A sum of squares for the transverse-field Ising model on a star with five arms

Each site has a spin ½ with Pauli matrices X, Y, Z, and a string is a product of these. Enclose the lowest eigenvalue E₀ of
  (a) H = −Z₁Z₂ − Z₁Z₃ − Z₁Z₄ − Z₁Z₅ − Z₁Z₆ − X₁ − X₂ − X₃ − X₄ − X₅ − X₆
  (b) H = 3Z₁Z₂ + 3Z₁Z₃ + 3Z₁Z₄ + 3Z₁Z₅ + Z₁Z₆ − 5X₁ − 5X₂ − 5X₃ − 5X₄ − 5X₅ − 5X₆

Bounds are rounded outwards (lower ones down, upper ones up). Unless stated otherwise, percentages come from the rounded numbers as printed.

(a) Giving each term its own lowest eigenvalue, E₀ ≥ −11. The aim is to write the energy as a constant plus squares A†A, whose means cannot be negative. H is unchanged by the site permutations (2 3 4 5 6) and (2 3). Average the ground state over the group that these generate, and write ≃ between operators that then have equal means. Then H ≃ −5Z₁Z₂ − X₁ − 5X₂. In A†A, two strings with real coefficients leave a cross term only if they commute, and a relative factor i reverses that. Take
  A₁ = 1 − 4X₁ − iZ₁Y₂ − iZ₁Y₃ − iZ₁Y₄ − 3iY₁Z₅ − iZ₁Y₆
    A₁†A₁ = 30 − 8X₁ + 8Y₁Y₂ + 8Y₁Y₃ + 8Y₁Y₄ − 24Z₁Z₅ + 8Y₁Y₆ + 2Y₂Y₃ + 2Y₂Y₄ + 2Y₂Y₆ + 2Y₃Y₄ + 2Y₃Y₆ + 2Y₄Y₆ ≃ 30 − 8X₁ + 32Y₁Y₂ − 24Z₁Z₂ + 12Y₂Y₃
  A₂ = 8Z₁ − 11Z₂ − 2iY₁ + 9iY₂ − iY₅
    A₂†A₂ = 271 − 176Z₁Z₂ − 32X₁ − 198X₂ − 36Y₁Y₂ + 4Y₁Y₅ − 18Y₂Y₅ ≃ 271 − 176Z₁Z₂ − 32X₁ − 198X₂ − 32Y₁Y₂ − 18Y₂Y₃
Let W = A₁†A₁ + A₂†A₂, and compare it with the energy term by term:
operator | coefficient in W | in 40H
Z₁Z₂ | −24 − 176 = −200 | −200
X₁ | −8 − 32 = −40 | −40
X₂ | −198 | −200
Y₁Y₂ | 32 − 32 = 0 | 0
Y₂Y₃ | 12 − 18 = −6 | 0
1 | 30 + 271 = 301 | 0
So 40H ≃ W − 301 − 2X₂ + 6Y₂Y₃. As ⟨W⟩ ≥ 0 and no string's mean exceeds 1 in size, E₀ ≥ (−301 − 2 − 6)/40 = −7.725.

For an upper bound, take these blocks side by side (unnormalized, with Z = 1 on ↑):
  |↑↑⟩ + |↑↓⟩ + 3|↓↑⟩ + 7|↓↓⟩ on sites 1 and 4, with ⟨X₁⟩ = 1/3, ⟨Z₁⟩ = −14/15, ⟨X₄⟩ = 11/15, ⟨Z₁Z₄⟩ = 2/3
  |↑⟩ + 2|↓⟩ on site 2, with ⟨X₂⟩ = 4/5, ⟨Z₂⟩ = −3/5
  |↑⟩ + 2|↓⟩ on site 3, with ⟨X₃⟩ = 4/5, ⟨Z₃⟩ = −3/5
  |↑⟩ + 2|↓⟩ on site 5, with ⟨X₅⟩ = 4/5, ⟨Z₅⟩ = −3/5
  |↑⟩ + 2|↓⟩ on site 6, with ⟨X₆⟩ = 4/5, ⟨Z₆⟩ = −3/5
A term's mean is the product of its parts' means in the blocks. This gives ⟨H⟩ = −(−14/15)·(−3/5) − (−14/15)·(−3/5) − 2/3 − (−14/15)·(−3/5) − (−14/15)·(−3/5) − 1/3 − 4/5 − 4/5 − 11/15 − 4/5 − 4/5 = −538/75 ≤ −7.1733.

Hence −7.725 ≤ E₀ ≤ −7.1733, a gap of 7.7% of the trial energy's depth below the spectrum's mean (at 0). Numerically (uncertified) E₀ ≈ −7.4034, so the lower bound has 58% of the slack. Of the unrounded lower bound's slack in the ground state, in shares rounded to add up, the squares in turn hold 37%, 16%, and the leftover terms 47%.

(b) Term by term, E₀ ≥ −43. H is unchanged by the site permutations (2 3 4 5) and (2 3). Average the ground state over the group that these generate, and write ≃ between operators that then have equal means. Then H ≃ 12Z₁Z₂ + Z₁Z₆ − 5X₁ − 20X₂ − 5X₆. Take
  A₁ = 4 − 5X₁ + 2iY₁Z₂ + iZ₁Y₃ + iZ₁Y₄
    A₁†A₁ = 47 − 40X₁ + 20Z₁Z₂ − 10Y₁Y₃ − 10Y₁Y₄ + 2Y₃Y₄ ≃ 47 − 40X₁ + 20Z₁Z₂ − 20Y₁Y₂ + 2Y₂Y₃
  A₂ = 5 + Z₁Z₆ − 5X₆
    A₂² = 51 + 10Z₁Z₆ − 50X₆
  A₃ = 4Z₁ + 10Z₃ − iY₁ − 8iY₃
    A₃†A₃ = 181 + 80Z₁Z₃ − 8X₁ − 160X₃ + 16Y₁Y₃ ≃ 181 + 80Z₁Z₂ − 8X₁ − 160X₂ + 16Y₁Y₂
Let W = 4A₁†A₁ + 4A₂² + 5A₃†A₃:
operator | in W | in 40H
Z₁Z₂ | 4·20 + 5·80 = 480 | 480
Z₁Z₆ | 4·10 = 40 | 40
X₁ | 4·(−40) + 5·(−8) = −200 | −200
X₂ | 5·(−160) = −800 | −800
X₆ | 4·(−50) = −200 | −200
Y₁Y₂ | 4·(−20) + 5·16 = 0 | 0
Y₂Y₃ | 4·2 = 8 | 0
1 | 4·47 + 4·51 + 5·181 = 1297 | 0
So 40H ≃ W − 1297 − 8Y₂Y₃. Thus E₀ ≥ (−1297 − 8)/40 = −261/8 = −32.625.

For an upper bound, start from the state with X₁ = X₂ = X₃ = X₄ = X₅ = X₆ = 1. With c = cos θ and s = sin θ, U = exp(iθG/2) has U†PU = cP + i·sPG if P anticommutes with G. Apply U in turn for
  G = Y₁Z₃, c₁ = 24/25, s₁ = −7/25
  G = Z₁Y₄, c₂ = 24/25, s₂ = −7/25
  G = Z₁Y₂, c₃ = 24/25, s₃ = −7/25
  G = Z₁Y₅, c₄ = 24/25, s₄ = −7/25
Only products of the fixed strings have nonzero means in the starting state, so ⟨Z₁Z₂⟩ = s₃ = −7/25, ⟨Z₁Z₃⟩ = s₁ = −7/25, ⟨Z₁Z₄⟩ = s₂ = −7/25, ⟨Z₁Z₅⟩ = s₄ = −7/25, ⟨Z₁Z₆⟩ = 0, ⟨X₁⟩ = c₁c₂c₃c₄ = 331776/390625, ⟨X₂⟩ = c₃ = 24/25, ⟨X₃⟩ = c₁ = 24/25, ⟨X₄⟩ = c₂ = 24/25, ⟨X₅⟩ = c₄ = 24/25, ⟨X₆⟩ = 1. This gives ⟨H⟩ = 3·(−7/25) + 3·(−7/25) + 3·(−7/25) + 3·(−7/25) − 5·(331776/390625) − 5·(24/25) − 5·(24/25) − 5·(24/25) − 5·(24/25) − 5 ≤ −31.8067.

Hence −32.625 ≤ E₀ ≤ −31.8067, a gap of 2.6% of the trial energy's depth below the spectrum's mean (at 0). Numerically E₀ ≈ −31.9296, so the lower bound has 85% of the slack. The squares hold 41%, 3%, 26%, and the leftover terms 30%.